The three lowest ¹Pᵉ levels of H⁻, with the repulsion screened at κ = 0.03

Two electrons move in continuous space around a fixed nucleus of charge 1. In atomic units,
H = p₁²/2 + p₂²/2 − 1/r₁ − 1/r₂ + exp(−0.03r₁₂)/r₁₂.
The ¹Pᵉ sector has L = 1, even parity and symmetry in the positions of 1 and 2. It has no s orbitals, so its continuum starts at E∞ = −0.125, the 2p energy of H. Enclose its lowest levels E₁ ≤ E₂ ≤ E₃, relative to the binding energies Bₖ = E∞ − Eₖ, taking the bound on E₄ from a homotopy.

Bounds and the final ranges are rounded outwards (lower ends down, upper ends up), but Ritz values along the path to the nearest. Gaps, shortfalls and margins come from the printed numbers, unless stated otherwise.

The start. Dropping exp(−0.03r₁₂)/r₁₂ leaves the hydrogenic H(0), whose lowest ¹Pᵉ levels are at least −0.180556 (2p3p), −0.156250 (2p4p), −0.145000 (2p5p), −0.138889 (2p6p), −0.135205 (2p7p), −0.132813 (2p8p), −0.131173 (2p9p), −0.130000 (2p10p), −0.129133 (2p11p), −0.128473 (2p12p) and −0.127959 (2p13p).

The homotopy. H(t) = H(0) + t × exp(−0.03r₁₂)/r₁₂ increases with t, so a lower bound on a level holds for all later t. Each step picks a t at which level j is still under the known bound ρ on level j + 1, and bounds level j by Temple's inequality, Eⱼ ≥ ⟨H⟩ − σ²/(ρ − ⟨H⟩), for a function of 113 terms with variance σ². It starts from H(0)'s level 7, and rounds each bound down:
t | known | ⟨H(t)⟩ | σ² | new
0.54 | E₇ ≥ −0.131173 | −0.1311883 | 3.00e-10 | E₆ ≥ −0.131208
1 | E₆ ≥ −0.131208 | −0.1312814 | 4.18e-10 | E₅ ≥ −0.131288
1 | E₅ ≥ −0.131288 | −0.13280445 | 5.37e-9 | E₄ ≥ −0.132808
So the index falls from 7 to 4, and that level's Ritz value at t = 1 is −0.132808.

The lowest Ritz values along the path, in the homotopy's space of 113 terms:
t | E₁ | E₂ | E₃ | E₄ | E₅
0 | −0.180556 | −0.156250 | −0.145000 | −0.138889 | −0.135204
0.25 | −0.167506 | −0.149649 | −0.141457 | −0.136850 | −0.133950
0.5 | −0.156647 | −0.144518 | −0.138709 | −0.135226 | −0.132914
0.75 | −0.148118 | −0.140660 | −0.136577 | −0.133909 | −0.132040
1 | −0.142141 | −0.137795 | −0.134884 | −0.132808 | −0.131281

Temple and Lehmann. Take the bound on E₄ as ρ = −0.132808. No level lies between E₃ and ρ, so (H − E₃)(H + 0.132808) ≥ 0. Any ψ with ⟨H⟩ < −0.132808 and variance σ² then gives E₃ ≥ ⟨H⟩ − σ²/(−0.132808 − ⟨H⟩). Temple's bound uses the third Rayleigh–Ritz function, and Lehmann's the function that maximizes the right-hand side, among
ψ = AP(Ω) exp(−0.5r₁ − 0.1r₂) + AP(Ω − 2) exp(−0.75r₁ − 0.75r₂) + (1 ↔ 2),
where wⱼ = xⱼ + iyⱼ, A = w₁z₂ − z₁w₂, and each P(n) is any polynomial of degree n in r₁, r₂, r₁₂ (absent for n < 0). The table gives the Ritz upper bound, that function's variance, the two lower bounds, and the gap from Lehmann to Ritz.
Ω | terms | Ritz | σ² | Temple | Lehmann | gap/B₃ | seconds
1 | 4 | −0.0484 | 0.00268 | – | – | – | 0.05
2 | 10 | −0.1259 | 5.24e-4 | – | – | – | 0.06
3 | 21 | −0.13475 | 1.25e-5 | −0.1412 | −0.1363 | 0.16 | 0.2
4 | 38 | −0.13479 | 7.97e-6 | −0.1389 | −0.13490 | 0.011 | 0.2
5 | 63 | −0.134877 | 1.42e-7 | −0.134946 | −0.134890 | 0.0013 | 0.6
6 | 97 | −0.1348831 | 2.54e-7 | −0.13501 | −0.1348846 | 1.5e-4 | 1
7 | 142 | −0.13488352 | 9.0244e-8 | −0.134928 | −0.13488396 | 4.5e-5 | 2
8 | 199 | −0.134883756 | 7.07e-9 | −0.1348872 | −0.134883850 | 9.5e-6 | 4
Up to Ω = 2 the Ritz value exceeds −0.132808, so no lower bound is given. Interval arithmetic certifies −0.134883850 ≤ E₃ ≤ −0.134883756, and the upper bound gives the scale B₃ ≈ 0.009884.

A certificate of 12 terms:
ψ = (r₁₂ + 0.157r₂² − 0.124r₁r₂ − 0.0515r₂r₁₂ + 0.126r₁r₁₂ − 0.00849r₂³ + 0.0059r₁r₂² + 0.000591r₂²r₁₂ − 0.00598r₁r₂r₁₂ + 0.000102r₂⁴ − 0.000062r₁r₂³ + 0.0000628r₁r₂²r₁₂) A exp(−0.5r₁ − 0.1r₂) + (1 ↔ 2)
has ⟨H⟩ ≈ −0.1346707 and σ² ≈ 5.40e-7. Subtracting 5.40e-7/0.0018627 gives E₃ ≥ −0.134961, which is 0.0078 B₃ short of the upper bound. Refitting without each term in turn, with unrounded coefficients, multiplies the shortfall by 4.9, 25, 3.7, 3.3, 3.7, 31, 2.3, 2.3, 2.3, 36, 1.5, 1.6.

Where the slack in E₃ is. By quadrature, each range of the larger distance holds these shares of the Ritz function's probability and variance:
max(r₁, r₂) | probability at Ω = 6 | σ² at Ω = 3 | σ² at Ω = 6
below 2 | < 0.1% | 4.4% | 38.0%
2 to 10 | 0.4% | 76.0% | 44.9%
10 to 70 | 41.0% | 17.7% | 15.0%
70 to 200 | 58.6% | 1.9% | 2.1%
above 200 | < 0.1% | < 0.1% | < 0.1%

Level 2. The lower bound on E₃, rounded down, now serves as ρ = −0.13489, with
ψ = AP(Ω) exp(−0.5r₁ − 0.13r₂) + AP(Ω − 2) exp(−0.75r₁ − 0.75r₂) + (1 ↔ 2).
Ω | terms | Ritz | σ² | Temple | Lehmann | gap/B₂ | seconds
1 | 4 | −0.127 | 5.85e-4 | – | – | – | 0.05
2 | 10 | −0.1373 | 2.53e-5 | −0.148 | −0.1414 | 0.32 | 0.07
3 | 21 | −0.137789 | 2.40e-7 | −0.137872 | −0.137842 | 0.0041 | 0.2
4 | 38 | −0.1377917 | 4.44e-7 | −0.13795 | −0.1377983 | 5.2e-4 | 0.3
5 | 63 | −0.13779441 | 1.15e-8 | −0.1377984 | −0.13779529 | 6.9e-5 | 0.4
6 | 97 | −0.13779453 | 3.09e-9 | −0.1377956 | −0.13779471 | 1.4e-5 | 1
7 | 142 | −0.137794537 | 6.60e-10 | −0.13779477 | −0.137794565 | 2.2e-6 | 2
Up to Ω = 1 the Ritz value exceeds −0.13489, so no lower bound is given. So −0.137794565 ≤ E₂ ≤ −0.137794537, and the upper bound gives the scale B₂ ≈ 0.01279.

A certificate of 11 terms:
ψ = (r₂ + 0.349r₁ + 0.705r₁₂ − 0.196r₁r₂ + 0.171r₁r₁₂ + 0.00328r₂³ + 0.0055r₁r₂² − 0.00509r₁r₂r₁₂ − 0.000301r₂r₁₂² − 0.000142r₂⁴) A exp(−0.5r₁ − 0.13r₂) + (−0.844r₂r₁₂) A exp(−0.75r₁ − 0.75r₂) + (1 ↔ 2)
has ⟨H⟩ ≈ −0.1376835 and σ² ≈ 3.80e-7. Subtracting 3.80e-7/0.0027935 gives E₂ ≥ −0.137820, which is 0.0020 B₂ short of the upper bound. Refitted without each term in turn, the shortfall grows by factors of 11, 1.5, 16, 7.0, 8.6, 12, 4.7, 4.6, 6.0, 66, 1.3.

Uncertified moments of three trial functions for E₂, where a cusp is the mean logarithmic slope of ψ/A at contact:
function | Ritz, Ω = 2 | Lehmann, Ω = 2 | Ritz, Ω = 7
⟨r₁⟩ = ⟨r₂⟩ | 21.91 | 23.05 | 26.26
⟨r₁₂⟩ | 39.41 | 41.60 | 47.92
⟨1/r₁₂⟩ | 0.03357 | 0.03065 | 0.02628
cusp in r₁ (Kato's value: −0.5) | −0.5064 | −0.5018 | −0.5000

Level 1. The lower bound on E₂, rounded down, now serves as ρ = −0.1378, with
ψ = AP(Ω) exp(−0.5r₁ − 0.17r₂) + AP(Ω − 2) exp(−0.75r₁ − 0.75r₂) + (1 ↔ 2).
Ω | terms | Ritz | σ² | Temple | Lehmann | gap/B₁ | seconds
0 | 1 | −0.133 | 5.22e-4 | – | – | – | 0.03
1 | 4 | −0.141576 | 3.067e-5 | −0.1497 | −0.1455 | 0.23 | 0.04
2 | 10 | −0.142117 | 1.84e-6 | −0.14255 | −0.142212 | 0.0055 | 0.07
3 | 21 | −0.1421408 | 2.67e-8 | −0.1421470 | −0.1421445 | 2.2e-4 | 0.2
4 | 38 | −0.14214089 | 1.33e-8 | −0.1421440 | −0.14214138 | 2.9e-5 | 0.4
6 | 97 | −0.1421409265 | 5.97e-11 | −0.142140941 | −0.1421409336 | 4.1e-7 | 1
Up to Ω = 0 the Ritz value exceeds −0.1378, so no lower bound is given. At Ω = 2, by the unrounded values, Lehmann gives up about 4.5e-5 in ⟨H⟩ to cut σ² from 1.84e-6 to 5.96e-7. So −0.1421409336 ≤ E₁ ≤ −0.1421409265, and the upper bound gives the scale B₁ ≈ 0.01714.

A certificate of 10 terms:
ψ = (1 + 0.28r₁ + 0.13r₁₂ + 0.037r₂² − 0.064r₁r₂ + 0.019r₂r₁₂ + 0.042r₁r₁₂ − 0.00017r₂r₁₂² + 0.00038r₁r₁₂² + 0.00003r₂⁴) A exp(−0.5r₁ − 0.17r₂) + (1 ↔ 2)
has ⟨H⟩ ≈ −0.1421325 and σ² ≈ 9.59e-8. Subtracting 9.59e-8/0.0043325 gives E₁ ≥ −0.142155, which is 8.2e-4 B₁ short of the upper bound. Refitted without each term in turn, the shortfall grows by factors of 4.2, 4.8, 1.8, 16, 29, 2.4, 8.1, 1.6, 2.2, 7.7.

What mattered for E₁. With the space at Ω = 4 restricted in one way at a time, the unrounded bounds lie this far from the unrounded Ritz value at Ω = 6, in units of B₁:
restriction | terms | Ritz above | Lehmann below
full space | 38 | 2.1e-6 | 2.6e-5
without exp(−0.75r₁ − 0.75r₂) | 35 | 3.5e-6 | 3.4e-5
no r₁₂ in P | 17 | 0.012 | 0.046
even powers of r₁₂ in P | 24 | 1.3e-4 | 0.0043
P linear in r₁₂ | 28 | 7.0e-6 | 2.0e-4
P quadratic in r₁₂ | 34 | 2.1e-6 | 3.0e-5

What the starting level buys:
start at t = 0 | steps in t | E₄ ≥ | margin over E₃'s upper bound, in B₃
E₄ ≥ −0.138889 | none | −0.138889 | too low
E₅ ≥ −0.135205 | 0.5 | −0.135255 | too low
E₆ ≥ −0.132813 | 0.52, 0.98 | −0.132906 | 0.20
E₇ ≥ −0.131173 | 0.54, 1, 1 | −0.132808 | 0.21
E₈ ≥ −0.13 | 0.55, 1, 1, 1 | −0.132808 | 0.21
E₉ ≥ −0.129133 | 0.56, 1, 1, 1, 1 | −0.132808 | 0.21
E₁₀ ≥ −0.128473 | 0.565, 1, 1, 1, 1, 1 | −0.132808 | 0.21
E₁₁ ≥ −0.127959 | 0.565, 1, 1, 1, 1, 1, 1 | −0.132808 | 0.21

What follows. One unit of energy is about 27.211 eV, and the approximate values come from the lower ends. The last 2 columns show how far each lower bound falls short of the best upper one, divided by that level's scale.
k | Bₖ | ≈ Bₖ in eV | H(0) | Lehmann
1 | 0.0171409265 to 0.0171409336 | 0.466 | 2.2 | 4.1e-7
2 | 0.012794537 to 0.012794565 | 0.348 | 1.4 | 2.2e-6
3 | 0.009883756 to 0.009883850 | 0.269 | 1.0 | 9.5e-6
The fourth ¹Pᵉ level is bound by at most 0.0079.